An electron in a layer with image forces and an electric field: Temple and Lehmann bounds

In effective atomic units, H = −½ d²/dz² − 0.25/z − 0.1z acts in the 1D continuum region 0 < z < 6, with ψ = 0 on both walls. The 1/z term is the attraction to an image charge. The electric force is 0.1, towards the right wall. Enclose E, the lowest level.

Bounds, including intermediate ones, are rounded outwards (lower ones down, upper ones up). Gaps and percentages come from the printed numbers.

If E < ρ ≤ E₂, the second level, then (H − E)(H − ρ) ≥ 0. That gives Temple's E ≥ ⟨H⟩ − variance/(ρ − ⟨H⟩) whenever ⟨H⟩ < ρ. The term −0.1z is at least −0.6. Removing the wall at z = 6 lowers every level, to the Coulomb level n = 2, so E₂ ≥ −0.25²/(2·2²) − 0.6 ≥ −0.6079. A share 0.24 of the kinetic energy holds −0.25/z above its level n = 1, −0.03125/0.24. The other 0.76 sees the empty cavity, whose second level exceeds 0.5483, so E₂ ≥ 0.76·0.5483 − 0.03125/0.24 − 0.6 ≥ −0.3136. The tangent 0.25/z ≤ (3/32)/z² + 1/6 turns the empty cavity's Bessel order 1/2 into 1/4. That function's second positive zero exceeds 5.906, so E₂ ≥ 5.906²/72 − 1/6 − 0.6 ≥ −0.2823. For a higher floor, a polynomial with one node whose local energy Hψ/ψ is proved to exceed 0.122 shows that E₂ does too. Rounding down, take ρ = 0.12.

Put z = 6x and write ψ = f(x). On 0 < x < 1,
  Hf = [−5x f″ − (15 + 216x²)f]/(360x).
The measure is dx, and f needs f(0) = 0 and f(1) = 0. The first three basis functions are
  f₁ = x − x²,  Hf₁ = −1/72 + (1/24)x − (3/5)x² + (3/5)x³
  f₂ = x² − x³,  Hf₂ = −1/36 + (1/24)x + (1/24)x² − (3/5)x³ + (3/5)x⁴
  f₃ = x³ − x⁴,  Hf₃ = −(1/12)x + (1/8)x² + (1/24)x³ − (3/5)x⁴ + (3/5)x⁵
i, j | ⟨fᵢ, fⱼ⟩ | ⟨fᵢ, Hfⱼ⟩ | ⟨Hfᵢ, Hfⱼ⟩
1, 1 | 1/30 | −191/21600 | 11387/4536000
1, 2 | 1/60 | −181/37800 | 4969/3628800
2, 2 | 1/105 | −73/30240 | 529/604800
1, 3 | 1/105 | −29/10080 | 29/33600
2, 3 | 1/168 | −1/720 | 3713/6048000
3, 3 | 1/252 | −73/100800 | 4673/8316000

Alone, f₁ has ⟨H⟩ = −191/720 ≈ −0.2653 and variance 0.004939. Subtracting 0.004939/0.3853 ≈ 0.0128 gives E ≥ −0.2781.
The 2×2 secular equation 100800ε² + 12880ε − 4019 = 0 has roots −0.27353 and 0.14577 (rounded up), so E ≤ −0.27353. Lehmann's vector, which maximizes the Temple bound, is near
  f = 2f₁ − f₂ = 2x − 3x² + x³,
  Hf = (1/24)x − (149/120)x² + (9/5)x³ − (3/5)x⁴,
with ⟨H⟩ = −313/1280 ≈ −0.24453 and variance 0.01159. Subtracting 0.01159/0.3645 ≈ 0.03180 gives E ≥ −0.2764.
The 3×3 secular equation 1728000ε³ − 1384800ε² − 276480ε + 63389 = 0 has roots −0.27357, 0.14404 and 0.93094 (rounded up), so E ≤ −0.27357. Lehmann's vector is near
  f = 5f₁ − f₂ − f₃ = 5x − 6x² + x⁴,
  Hf = −1/24 + (1/4)x − (19/6)x² + (427/120)x³ − (3/5)x⁵,
with ⟨H⟩ = −15153/60160 ≈ −0.2519 and variance 0.008772. Subtracting 0.008772/0.3719 ≈ 0.0236 gives E ≥ −0.2755.

More polynomials close the gap, which is given relative to Δ = E₂ − E ≈ 0.398:
functions | Ritz upper | Temple with Ritz's vector | Lehmann lower | gap/Δ | seconds
1 | −0.265 | −0.279 | −0.279 | 0.035 | 0.001
2 | −0.2735 | −0.2894 | −0.2760 | 0.0063 | 0.002
3 | −0.2735 | −0.2886 | −0.2755 | 0.0050 | 0.003
4 | −0.274832 | −0.275232 | −0.274890 | 1.5e-4 | 0.004
6 | −0.274858 | −0.274891 | −0.274870 | 3.0e-5 | 0.007
8 | −0.2748591207 | −0.2748591314 | −0.2748591244 | 9.3e-9 | 0.01

The lower bound that each floor gives, with three functions:
floor | ρ | Lehmann
free atom | −0.6079 | no bound
shared kinetic energy | −0.3136 | no bound
inverse-square tangent | −0.2823 | no bound
local energy | 0.122 | −0.27534
At ρ = 0.12, raising the lower bound from −0.2755 to −0.2748591244 closes 32% of the 3-function gap.

Local-energy bounds on the same level as the outer wall moves:
outer wall's z | lower | upper
4.2 | −0.07651 | −0.07650
5.4 | −0.21864 | −0.21863
6 | −0.27486 | −0.27485
7.8 | −0.43292 | −0.43291